Density-matrix bounds for BSe as its bond stretches, (7e, 7o)

The bond length is set to r = 1.5, 1.74, 2.1, 2.5, 3, 3.5 and 4.3 Å. At each point H is the Coulomb Hamiltonian of 7 electrons in the 7 natural orbitals of a ²A₁ CASSCF/cc-pVDZ solution, with 16 inner orbitals (9 a₁, 1 a₂, 3 b₁, 3 b₂) kept full. The orbitals are instead those of ²B₂ at 2.5, 3, 3.5 and 4.3 Å. This finite model is defined by its integrals in double precision, and its lower bounds say nothing about the continuum.

Orbitals at 1.74 Å (C2v labels; main atomic weights):
1 (a₁): σ; Se 4p 61%, B 2s 29%
2 (b₁), 3 (b₂): π; Se 4p 73%, B 2p 26%
4 (a₁): σ on B; B 2p 51%, B 2s 43%
5 (b₁), 6 (b₂): π*; B 2p 69%, Se 4p 26%
7 (a₁): σ*; Se 4p 32%, B 2p 26%, B 2s 18%, non-valence 13%

E(r) is H's lowest doublet eigenvalue, in millihartree (mEh) from −2424.436 hartree. The correlation energy will mean its depth below Φ, the high-spin determinant of these orbitals with most weight in that state. How do the lower bounds hold up along this path, and what do they prove about its shape?

Energy bounds are rounded outwards (lower ones down, upper ones up). The gaps and percentages that follow come from the printed numbers.

⟨H⟩ is linear in the one- and two-electron density matrices (the moments), so its minimum under conditions that every state obeys is a lower bound, here certified in interval arithmetic. The minimizing moments are called the optimum. With annihilators a, occupations n = a†a and their total N, ⟨B†B⟩ ≥ 0 for any linear combination B of monomials aa (D), a†a† (Q) or a†a (G). For aaa (T1) or a†aa (T2), the three-electron terms cancel in ⟨B†B + BB†⟩ ≥ 0. With S_z = S = 1/2, the sum rules are ⟨X(N↑ − 4)⟩ = ⟨X(N↓ − 3)⟩ = ⟨XS₊⟩ = 0 for X = 1 or a†a.

Full CI gives the trial state Ψ, which is numerically exact, so the gaps below are the lower bounds' own slack.
r | state | natural occupations | weight of Φ | correlation energy | E ≤
1.5 Å | ²A₁ | 1.97 1.95 1.95 1.00 0.05 0.05 0.02 | 0.94 | 69.7 | −11.518
1.74 Å | ²A₁ | 1.96 1.94 1.94 1.00 0.07 0.07 0.02 | 0.91 | 80.4 | −80.414
2.1 Å | ²A₁ | 1.93 1.92 1.92 1.01 0.09 0.09 0.05 | 0.87 | 99.5 | −40.096
2.5 Å | ²B₂ | 1.97 1.94 1.86 1.00 0.09 0.08 0.07 | 0.88 | 72.4 | 10.528
3 Å | ²B₂ | 1.94 1.90 1.78 1.00 0.21 0.10 0.06 | 0.80 | 86.2 | 47.753
3.5 Å | ²B₂ | 1.93 1.89 1.54 1.00 0.46 0.12 0.06 | 0.65 | 108 | 70.27
4.3 Å | ²B₂ | 2.00 1.89 1.19 1.00 0.81 0.06 0.05 | 0.46 | 164 | 80.29
At 4.3 Å, Φ is a poor reference. It may lie well above the Hartree–Fock determinant, which would make the relative gaps there look smaller.

Lower bounds, with each gap as a share of the correlation energy:
r | DQ | DQG | DQG+T1 | DQG+T1+T2
1.5 Å | −323 (447%) | −18.91 (11%) | −14.10 (3.7%) | −11.830 (0.45%)
1.74 Å | −474 (490%) | −89.86 (12%) | −84.32 (4.9%) | −80.935 (0.65%)
2.1 Å | −606 (569%) | −55.95 (16%) | −48.22 (8.2%) | −41.470 (1.4%)
2.5 Å | −734 (1028%) | −9.11 (27%) | −0.49 (15%) | 9.503 (1.4%)
3 Å | −876 (1072%) | 27.0 (24%) | 34.45 (15%) | 46.146 (1.9%)
3.5 Å | −983 (975%) | 51.87 (17%) | 56.38 (13%) | 67.31 (2.7%)
4.3 Å | −1111 (726%) | 67.23 (8.0%) | 69.21 (6.8%) | 77.11 (1.9%)
mean seconds | 0.1 | 0.2 | 0.5 | 3.5

Next is the DQG optimum, uncertified. An eigenvalue is the least value of a condition's mean square over B with coefficients of norm 1 (– if above −10⁻⁵). At 2.5 Å, 3 Å, 3.5 Å and 4.3 Å another doublet is so close that the optimum may resemble a mixture of states.
r | DQG gap | largest difference from Ψ's occupations | T1 eigenvalue | T2 eigenvalue | gap closed by T1
1.5 Å | 7.392 | 0.0089 | −0.0088 | −0.013 | 65%
1.74 Å | 9.446 | 0.015 | −0.011 | −0.017 | 59%
2.1 Å | 15.854 | 0.054 | −0.019 | −0.026 | 49%
2.5 Å | 19.638 | 0.29 | −0.034 | −0.039 | 44%
3 Å | 20.753 | 0.30 | −0.046 | −0.061 | 36%
3.5 Å | 18.40 | 0.28 | −0.040 | −0.062 | 25%
4.3 Å | 13.06 | 0.14 | −0.035 | −0.061 | 15%

At 1.74 Å, Ψ has the leading weights |2221000⟩ 0.914, |2111110⟩ 0.015, |2021200⟩ 0.011 (digits are occupations of that point's natural orbitals, in order). The DQG optimum violates T2, for example on orbitals 2, 3 [π] and 4 [σ on B]. For B = a†₄↑a₃↓a₂↓ (braces are anticommutators), {B†, B} = n₂↓n₃↓(1−n₄↑) + (1−n₂↓)(1−n₃↓)n₄↑ = n₄↑ + n₂↓n₃↓ − n₂↓n₄↑ − n₃↓n₄↑ has the mean 0.007 in Ψ, but −0.007 in that optimum. Alone, this inequality gives E ≥ −89.74, closing 1.3% of the gap.

That optimum also violates T1, for example on orbitals 4 [σ on B] and 5 [π*]. For B = a₅↓a₄↓a₄↑, {B†, B} = n₄↑n₄↓n₅↓ + (1−n₄↑)(1−n₄↓)(1−n₅↓) = 1 − n₄↑ − n₄↓ − n₅↓ + n₄↑n₄↓ + n₄↑n₅↓ + n₄↓n₅↓ has the mean 0.003 in Ψ, but −0.003 in that optimum. Alone, this inequality gains next to nothing.

At 3 Å, where the DQG gap is largest in mEh, Ψ has the leading weights |2221000⟩ 0.805, |2201200⟩ 0.054, |1211110⟩ 0.029. The DQG optimum violates T1, for example on orbitals 2 [B 2sσ] and 6, 7 [B 2pπ]. For B = a₇↑a₆↑a₂↓, {B†, B} = n₂↓n₆↑n₇↑ + (1−n₂↓)(1−n₆↑)(1−n₇↑) = 1 − n₂↓ − n₆↑ − n₇↑ + n₂↓n₆↑ + n₂↓n₇↑ + n₆↑n₇↑ has the mean 0.009 in Ψ, but −0.014 in that optimum. Alone, this inequality gains next to nothing.

That optimum also violates T2, for example on orbitals 1, 4 [Se 4pπ] and 6, 7 [B 2pπ]. Take B₁ = a†₇↑a₆↓a₄↓ and B₂ = a†₇↑a₇↓a₁↓.
rounded mean of | Ψ | DQG
{B₁†, B₁} = n₄↓n₆↓(1−n₇↑) + (1−n₄↓)(1−n₆↓)n₇↑ = n₇↑ + n₄↓n₆↓ − n₄↓n₇↑ − n₆↓n₇↑ | 0.031 | 0.075
{B₂†, B₂} = n₁↓(1−n₇↑)n₇↓ + (1−n₁↓)n₇↑(1−n₇↓) | 0.000 | −0.001
{B₁†, B₂} = [(1−n₇↑) + n₇↑]a†₄↓a†₆↓a₇↓a₁↓ = a†₄↓a†₆↓a₇↓a₁↓ | 0.000 | −0.039
The last column's −0.001 for B₂ is already impossible, and the cross term makes it worse. For B = B₁ + 2B₂, ⟨B†B + BB†⟩ = 0.075 − 4×0.001 − 4×0.039 = −0.085, against 0.031 in Ψ. Alone, this 2×2 block gains next to nothing.

At 4.3 Å, Ψ has the leading weights |2221000⟩ 0.457, |2201200⟩ 0.276, |2211100⟩ 0.211. The DQG optimum violates T1, for example on orbitals 2 [B 2sσ], 4 [Se 4pπ] and 7 [B 2pπ]. For B = a₇↓a₄↓a₂↓, {B†, B} = n₂↓n₄↓n₇↓ + (1−n₂↓)(1−n₄↓)(1−n₇↓) = 1 − n₂↓ − n₄↓ − n₇↓ + n₂↓n₄↓ + n₂↓n₇↓ + n₄↓n₇↓ has the mean 0.023 in Ψ, but −0.019 in that optimum. Alone, this inequality gains next to nothing.

One point's lower bound and another's upper bound enclose E(4.3 Å) − E(1.74 Å), which the trial energies put at 160.704.
conditions | at least | at most | width over that
DQG | 67.23 − (−80.414) = 147.644 | 80.29 − (−89.86) = 170.15 | 14%
DQG+T1 | 69.21 − (−80.414) = 149.624 | 80.29 − (−84.32) = 164.61 | 9.3%
DQG+T1+T2 | 77.11 − (−80.414) = 157.524 | 80.29 − (−80.935) = 161.225 | 2.3%
DQG proves that 1.74 Å is the lowest of these points in this orbital space, whereas DQ cannot rule out 1.5 Å, 2.1 Å, 2.5 Å, 3 Å, 3.5 Å or 4.3 Å.